The spin of four strongly repelling electrons on a Möbius ladder with 6 rungs

The 12 sites have one orbital each, and the 18 bonds are 1–2–…–12, 1–7, 1–12, 2–8, 3–9, 4–10, 5–11 and 6–12. The Hamiltonian is H = −t Σ hᵢⱼ + U Σ nᵢ↑nᵢ↓, where hᵢⱼ = Σσ (c†ᵢσ cⱼσ + h.c.) hops along a bond. Here t = 1, so energies are in units of t.

This finite Hubbard model holds four electrons, and E(S) is its lowest energy with total spin S. Which spin does the ground state have at large U, and from which U on can that be proved?

Each U that suffices for the proof is rounded up, as are bounds marked ≤. Ratios come from the printed numbers.

The one-electron levels are −3, −2 (twice), −0.7321 (twice), 0 (twice), 1 (three times) and 2.7321 (twice). The fully polarized state fills the lowest four, for an energy of −7.7321 at any U. Let T be the hopping, P project on states with no doubly occupied site, and Q = 1 − P. At U = ∞ only PTP is left.

S | multiplets in P | in Q | lowest of T | lowest of PTP
0 | 990 | 726 | −10.0000 | −8.2406
1 | 1485 | 660 | −10.0000 | −8.5654
2 | 495 | 0 | −7.7321 | −7.7321

The triplet wins at U = ∞, and since that state feels no repulsion, its energy E* ≈ −8.5654 is an upper bound at every U. For another spin, let γ be the height of PTP above E*, and κ the depth of T below E*, so that Q(H − E*)Q ≥ U − κ. With B = QTP, the Schur complement shows that this spin lies above E* once U > κ + ‖B(PTP − E*)⁻¹B†‖, and more crudely once U > κ + ‖B‖²/γ. For S = 0 the crude value is about 1.4346 + 22.69/0.3248. Keeping all of QHQ gives the exact U at which the spin passes E*. Each value is rounded up and verified (5.2 s in all), and covers every larger U. S = 2 has no states in Q, and stays above E*.

S | κ | γ | ‖B‖² | U that suffices: crude | with the resolvent | with all of QHQ
0 | 1.4346 | 0.3248 | 22.69 | 71.3 | 25 | 19.4

So the ground state is a triplet for every U ≥ 19.4. The crude test asks for 3.7 times that, and the resolvent for 1.29 times. The triplet's own energy is lower at finite U, and an upper bound found at one U holds for all smaller U. Using it in place of E* extends the proof a step at a time.

from U | E(1) ≤ | first other spin to reach it | proved down to U
19.4 | −8.8366 | 0 | 8.89
8.89 | −9.0657 | 0 | 5.33
5.33 | −9.2569 | 0 | 3.53
3.53 | −9.4149 | 0 | 2.46
2.46 | −9.5428 | 0 | 1.76
1.76 | −9.6457 | 0 | 1.28
1.28 | −9.7272 | 0 | 0.94
0.94 | −9.7912 | 0 | 0.7

Together these prove S = 1 for all U ≥ 0.7, where we stop. Uncertified values of E(S) − E*, for the spins that depend on U, are:

U | S = 0 | S = 1
0.5 | −1.280 | −1.317
1 | −1.146 | −1.214
2 | −0.930 | −1.043
5 | −0.529 | −0.716
10 | −0.223 | −0.460
20 | 0.009 | −0.264
50 | 0.187 | −0.115

Other electron numbers N < 12 go the same way, where no spin has over 2600 multiplets. Each other spin listed has no states in Q, and so stays above E* at every U.

N | E* | other S | κ | γ
2 | −5.6218 (S = 0) | 1 | −0.6218 | 0.6218
3 | −7.1657 (S = 1/2) | 3/2 | −0.1657 | 0.1657